When does a Dirac level dive? Critical couplings of the softened Coulomb field (1 − e^(−10r))/r

In the continuum in three dimensions (ħ = c = 1, unit mass), the radial Dirac equations are G′ + κG/r = (1 + E − V)F and F′ − κF/r = (1 − E + V)G. Here V = −ζf, with f = (1 − e^(−10r))/r. For κ = −1, 1 and −2, bound the ζ at which the lowest level reaches the lower continuum, E = −1. Errors are relative to that ζ.

Bounds are rounded outwards (lower ones down, upper ones up). Errors come from the printed numbers.

At E = −1, eliminating F leaves the form ∫[(G′ + κG/r)²/(ζf) + (2 − ζf)G²] dr, which is positive until the level dives. Completing the square with any y(r) gives ζ ≥ inf L, where L = (2 + y′ − 2κy/r)/((1 + y²)f). Setting the form to zero for a trial G, with averages in G², gives ζ ≤ (1 + √(1 + PK))/P, with P = ⟨f⟩ and K = ⟨(G′/G + κ/r)²/f⟩. From a simple start, and with coefficients from convex optimization, each step adds the term that does best and can be rounded and proved in interval arithmetic, with near ties going to the shorter formula. A few of the others, picked by rank, are compared with it, using unrounded and uncertified optima. The tables give L at a few radii, the lower bound's error, and the time to round and prove it. Errors are measured from the middle of a validated node count's interval.

Take κ = −1.
1. With y = 0.8, L = (2 + 1.6/r)/(1.64f) ≥ 1.39, tightest at r ≈ 0.24.
2. Adding 1/(0.5 + r) removes 97% of the error. That gain would be 98% as large with ln(1 + 5r) and 58% with ln(1 + 50r). With y = 2.1 − 1.0336/(0.5 + r), y′ + 2y/r = 4.2/r − 4.1344(1 + r)/(r(1 + 2r)²) and L ≥ 1.7179, tightest at r ≈ 0.076 and 0.40.
3. Adding ln(1 + 5r) removes 63% of the error. That gain would be 89% as large with r/(0.25 + r²) and 10% with r/(0.0025 + r²). With y = 1.1 − 0.531/(0.5 + r) + 0.4123 ln(1 + 5r), y′ + 2y/r = 2.2/r − 2.124(1 + r)/(r(1 + 2r)²) + 0.4123(2 ln(1 + 5r)/r + 5/(1 + 5r)) and L ≥ 1.7238, tightest at r ≈ 0.13 and 0.65.
4. Adding r e^(−2r) removes 61% of the error. That gain would be 91% as large with r/√(1 + r²) and 75% with e^(−20r). With y = −1.6 + 0.8101/(0.5 + r) + 1.362 ln(1 + 5r) + 0.9323r e^(−2r), y′ + 2y/r = −3.2/r + 3.2404(1 + r)/(r(1 + 2r)²) + 2.724 ln(1 + 5r)/r + 6.81/(1 + 5r) + 0.9323(3 − 2r)e^(−2r) and L ≥ 1.7259, tightest at r ≈ 0.093, 0.26 and 0.62.
A node count gives 1.72722 < ζ < 1.72723.
step | L(0.04) | L(0.14) | L(0.29) | L(0.59) | L(1) | error | time
1 | 3.11 | 1.52 | 1.41 | 1.70 | 2.20 | 20% | 6 ms
2 | 1.7405 | 1.7228 | 1.7197 | 1.7226 | 1.7659 | 0.54% | 50 ms
3 | 1.7707 | 1.7239 | 1.7244 | 1.7240 | 1.7317 | 0.20% | 80 ms
4 | 1.7417 | 1.7263 | 1.7260 | 1.7259 | 1.7316 | 0.077% | 0.2 s
G = r e^(−4.1r) has P = 27060/8281 ≈ 3.26772 and K = ⟨4.1²/f⟩ ≈ 6.47165, so ζ ≤ 1.747 (1.1%). G = r^(3/2) e^(−6.4√r) has P ≈ 3.06992 and K = ⟨(0.5/r − 3.2/√r)²/f⟩ ≈ 5.75085, so ζ ≤ 1.7327 (0.32%).

Take κ = 1.
1. With y = −0.8, L = (2 + 1.6/r)/(1.64f) ≥ 1.39, tightest at r ≈ 0.24.
2. Adding 1/√r removes 94% of the error. That gain would be 95% as large with r/(0.1 + r). With y = 0.96 − 0.847/√r, y′ − 2y/r = −1.92/r + 2.1175/r^(3/2) and L ≥ 1.976, tightest at r ≈ 0.14 and 0.51.
3. Adding r e^(−2r) removes 66% of the error. That gain would be 92% as large with r/(0.25 + r²). With y = 1.38 − 0.951/√r − 1.28r e^(−2r), y′ − 2y/r = −2.76/r + 2.3775/r^(3/2) + 1.28(1 + 2r)e^(−2r) and L ≥ 2.002, tightest at r ≈ 0.14 and 0.38.
A node count gives 2.01568 < ζ < 2.01569.
step | L(0.04) | L(0.12) | L(0.25) | L(0.52) | L(1) | error | time
1 | 3.11 | 1.61 | 1.39 | 1.62 | 2.20 | 31% | 7 ms
2 | 2.263 | 1.979 | 1.993 | 1.977 | 2.170 | 2.0% | 50 ms
3 | 2.209 | 2.004 | 2.006 | 2.008 | 2.006 | 0.68% | 0.1 s
G = r² e^(−5.6r) has P = 20372310/7890481 ≈ 2.58188 and K = ⟨(3/r − 5.6)²/f⟩ ≈ 6.92838, so ζ ≤ 2.071 (2.7%). G = r^(7/2) e^(−15r^(1/3)) has P ≈ 2.31251 and K = ⟨(4.5/r − 5/r^(2/3))²/f⟩ ≈ 5.39154, so ζ ≤ 2.0194 (0.18%).

Take κ = −2.
1. With y = 0.9, L = (2 + 3.6/r)/(1.81f) ≥ 2.44, tightest at r ≈ 0.31.
2. Adding 1/(0.5 + r) removes 99% of the error. That gain would be 95% as large with e^(−2r). With y = 2.03 − 0.9924/(0.5 + r), y′ + 4y/r = 8.12/r − 3.9696(2 + 3r)/(r(1 + 2r)²) and L ≥ 2.7371, tightest at r ≈ 0.18 and 0.60.
3. Adding r e^(−r) removes 49% of the error. That gain would be 74% as large with r/√(0.25 + r²). With y = 2.3 − 1.134/(0.5 + r) − 0.413r e^(−r), y′ + 4y/r = 9.2/r − 4.536(2 + 3r)/(r(1 + 2r)²) + 0.413(r − 5)e^(−r) and L ≥ 2.7389, tightest at r ≈ 0.10 and 0.38.
A node count gives 2.74076 < ζ < 2.74077.
step | L(0.09) | L(0.19) | L(0.35) | L(0.63) | L(1) | error | time
1 | 3.52 | 2.59 | 2.45 | 2.69 | 3.09 | 11% | 10 ms
2 | 2.7484 | 2.7373 | 2.7381 | 2.7372 | 2.7554 | 0.13% | 50 ms
3 | 2.7398 | 2.7406 | 2.7390 | 2.7392 | 2.7478 | 0.068% | 0.1 s
G = r² e^(−6.3r) has P ≈ 2.84566 and K = ⟨6.3²/f⟩ ≈ 16.2909, so ζ ≤ 2.770 (1.1%). G = r⁴ e^(−18r^(1/3)) has P ≈ 2.67051 and K = ⟨(2/r − 6/r^(2/3))²/f⟩ ≈ 14.6051, so ζ ≤ 2.7429 (0.078%).

The local and trial bounds alone prove that κ = −1 dives before κ = 1, and prove that κ = 1 dives before κ = −2.